Can the atom tμ⁻ bind an electron?

With rounded mass ratios and Coulomb forces alone, (t, μ⁻, e⁻) has masses 5500, 207 and 1 and charges 1, −1 and −1. In the 3D continuum (ħ = 1),
H = p₁²/11000 + p₂²/414 + p₃²/2 − 1/r₁₂ − 1/r₁₃ + 1/r₂₃.
E is the bottom of the spectrum at zero total momentum.

Bounds within the proof are rounded outwards (lower ones down, upper ones up), with their coefficients rounded in the safe direction. Percentages come from the printed numbers.

1. Splitting off the atom. The atom's reduced mass is at least 199, so its ground state φ lies at least 74.625 below its other states. Particle 3, at R from the atom's centre of mass, has a reduced mass M < 1 and feels W = 1/r₂₃ − 1/r₁₃. Write ψ = φ·f(R) + χ, with χ orthogonal to φ at each R. The energy above the atom is then χ's part, f's part and their cross term. Without the repulsion, particle 3's kinetic energy and attraction are at least the hydrogenic −M/2. So χ's part is at least 74.125‖χ‖².

2. The static potential. In φ, particles 1 and 2 form clouds e^(−11000r) and e^(−414r) about the centre of mass, so W averages to (5500 + 1/R)e^(−11000R) − (207 + 1/R)e^(−414R). With x = 207R the negative term is x(1 + x)e^(−2x)/(207R²) < 0.3/(207R²), so the average is above −0.0015/R².

3. The coupling. With t = r/R, R²/|R − r|² averages over directions to Σ t^(2ℓ)/(2ℓ + 1) for t < 1, and to Σ t^(−2ℓ−2)/(2ℓ + 1) for t > 1. The ℓ = 0 term is at most 1, and the rest integrate over ln r to Σ 1/(2ℓ(ℓ + 1)) = 1/2. A cloud e^(−2x) has the weight 4x³e^(−2x) ≤ 13.5e^(−3) < 0.68 per unit of ln r. So each term of W has a mean square below (1 + 0.68/2)/R², and, as their signs differ, ⟨W²⟩ < 2.68/R². Using up χ's margin, 2|⟨χ|W|φf⟩| ≤ 74.125‖χ‖² + 0.0362∫f²/R², since 2.68/74.125 ≤ 0.0362.

4. Hardy's inequality. The kinetic energy of f is at least ∫f²/(8R²), and 0.0015 + 0.0362 < 1/8. So no state lies below the atom, while spreading f out approaches it.

Result: E is exactly the atom's energy, −5500·207/(2·5707) ≈ −99.75, so nothing binds. The proof uses 30.2% of Hardy's term. It would still work for a third particle of mass 3.2, as 0.0015 + 2.68/(74.625 − 3.2/2) ≤ 1/(8·3.2).

Second case. With rounded mass ratios and Coulomb forces alone, (t, μ⁻, e⁺) has masses 5500, 207 and 1 and charges 1, −1 and 1. In the 3D continuum (ħ = 1),
H = p₁²/11000 + p₂²/414 + p₃²/2 − 1/r₁₂ + 1/r₁₃ − 1/r₂₃.

1. Splitting off the atom. The atom's reduced mass is at least 199, so its ground state φ lies at least 74.625 below its other states. Particle 3, at R from the atom's centre of mass, has a reduced mass M < 1 and feels W = 1/r₁₃ − 1/r₂₃. So χ's part is at least 74.125‖χ‖².

2. The static potential. In φ, particles 1 and 2 form clouds e^(−11000r) and e^(−414r) about the centre of mass, so W averages to (207 + 1/R)e^(−414R) − (5500 + 1/R)e^(−11000R). That's positive, as the attracting cloud is the wider.

3. The coupling. As in the last case.

4. Hardy's inequality. The kinetic energy of f is at least ∫f²/(8R²), and 0.0362 < 1/8.

Result: E is exactly the atom's energy, −5500·207/(2·5707) ≈ −99.75, so nothing binds. The proof uses 29.0% of Hardy's term. It would still work for a third particle of mass 3.4, as 2.68/(74.625 − 3.4/2) ≤ 1/(8·3.4).